A moment hierarchy for Ni₁₂Cu₄ as a 4×4 grid

Sites 1, 4, 13, 16 are Cu²⁺ (s = 1/2); sites 2, 3, 5…12, 14, 15 are Ni²⁺ (s = 1). H = Σ J Sᵢ·Sⱼ over 24 bonds (model values, cm⁻¹):
J = 60 on 1–2, 1–5, 3–4, 4–8, 9–13, 12–16, 13–14, 15–16
J = 8 on 2–3, 2–6, 3–7, 5–6, 5–9, 6–7, 6–10, 7–8, 7–11, 8–12, 9–10, 10–11, 10–14, 11–12, 11–15, 14–15
It has 8,503,056 states and 8 site symmetries. Enclose its ground-state energy E₀.

Bounds are rounded outwards (lower ones down, upper ones up). Gaps and percentages come from the printed bounds.

Luttinger–Tisza. As a matrix, J + diag(μ) ⪰ 0 for μ = 196 on {1,4,13,16}, 52.8 on {2,3,5,8,9,12,14,15} and 32.1 on {6,7,10,11}. Then H + ½Σ μSᵢ² is a sum of squares, and E₀ ≥ −½Σ μ s(s+1) = −½(4×196×0.75 + 8×52.8×2 + 4×32.1×2) ≥ −844.80. With s² instead, unentangled states have ⟨H⟩ ≥ −373.40.

Or split H into solvable pieces and their symmetry images, and add up the minima. S(A) sums the spins on the sites A:
  4 S₆·S(2,5,7,10) ≥ −4×1×(4 + 1) = −20; likewise S₇·S(3,6,8,11), S₁₀·S(6,9,11,14) and S₁₁·S(7,10,12,15)
  4 S₂·S(1,3,6) ≥ −4×1×(5/2 + 1) = −14 [8 images]
  56 S₁·S(2,5) ≥ −56×(1/2)×(2 + 1) = −84; likewise S₄·S(3,8), S₁₃·S(9,14) and S₁₆·S(12,15)
Pairs in several pieces get their full J: 56 + 4 = 60 on 1–2; 2×4 = 8 on 2–3, 2–6, 6–7 (and pairs equivalent by symmetry). So E₀ ≥ −4×20 − 8×14 − 4×84 = −528. Luttinger–Tisza's optimum would make 56 S₁·S(2,5) ≈ −137, below its minimum.

Matrix-product states of spin 0 keeping 10, 30 and 100 multiplets (1 s) certify E₀ ≤ −508.96, −509.56 and −509.57. From below, minimize ⟨H⟩ over moments that obey ⟨O†O⟩ ≥ 0 for O in a growing span of operators, and two commutator conditions that any ground state meets. Quadratics are Sᵢ·Sⱼ, Sᵢ×Sⱼ and the symmetric traceless tensors SᵢᵃSⱼᵇ (also with i = j). Gaps are relative to the best trial energy, −509.57:
  the identity and the 16 spins, which is Luttinger–Tisza with the best μ (21 moments, <0.1 s): E₀ ≥ −843.88, gap 66%
  + quadratics on the 24 bonds (171 moments, 0.1 s): E₀ ≥ −522.10, gap 2.5%
  + quadratics on 58 pairs within distance 2 (551 moments, 0.4 s): E₀ ≥ −513.21, gap 0.71%
  + quadratics on all 120 pairs (931 moments, 2 s): E₀ ≥ −511.75, gap 0.43%
  + ⟨[H, Sᵢ·Sⱼ×Sₖ]⟩ = 0 (931 moments, 2 s): E₀ ≥ −511.50, gap 0.38%
  + ⟨[O†, [H, O]]⟩ ≥ 0 (931 moments, 7 s): E₀ ≥ −510.91, gap 0.26%
  + Sᵢ(Sⱼ·Sₖ) and Sᵢ·Sⱼ×Sₖ on connected sites (3153 moments, 22 s): E₀ ≥ −509.92, gap 0.069%
So −31.870 ≤ E₀/16 ≤ −31.848. Entanglement gains at least −373.4 + 509.57 = 136.17 cm⁻¹, and the enclosure's width, 0.35, is 0.26% of that.

The quadratics gain 332.13 in reaching −511.75. That bound falls to −521.54 (3% of the gain lost) without Sᵢ·Sⱼ, falls to −531.30 (6% of the gain lost) without Sᵢ×Sⱼ and falls to −511.79 (under 1% of the gain lost) without the tensors.

Uncertified mean ⟨Sᵢ·Sⱼ⟩ in the last relaxation (trial state in brackets), for 60 of the 120 pairs:
  distance 1: −0.745 (−0.745) on 8 pairs like 1–2, −1.136 (−1.129) on 4 pairs like 2–3, −1.254 (−1.251) on 8 pairs like 2–6, −1.115 (−1.117) on 4 pairs like 6–7
  distance 2: 0.352 (0.351) on 8 pairs like 1–3, 0.434 (0.433) on 4 pairs like 1–6, 0.971 (0.972) on 4 pairs like 2–5
  distance 3: −0.117 (−0.117) on 4 pairs like 1–4
  distance 4: 0.297 (0.299) on 8 pairs like 1–8
  distance 5: −0.259 (−0.260) on 8 pairs like 1–12
The pieces' gap of 3.6% arises as the trial state's unrounded correlations give 4 S₆·S(2,5,7,10) ≈ −18.9 against −20, 4 S₂·S(1,3,6) ≈ −12.5 against −14 and 56 S₁·S(2,5) ≈ −83.45 against −84.

With ⟨H⟩ at most the trial energy, quadratics and commutators certify that in any ground state ⟨Sᵢ·Sⱼ⟩, averaged over the 4 pairs like 6–7, is in [−1.179, −1.03], below the unentangled limit −1. Likewise S(S+1) ≤ 0.8, so the total spin is 0. As no loop is frustrated, Lieb–Mattis agrees.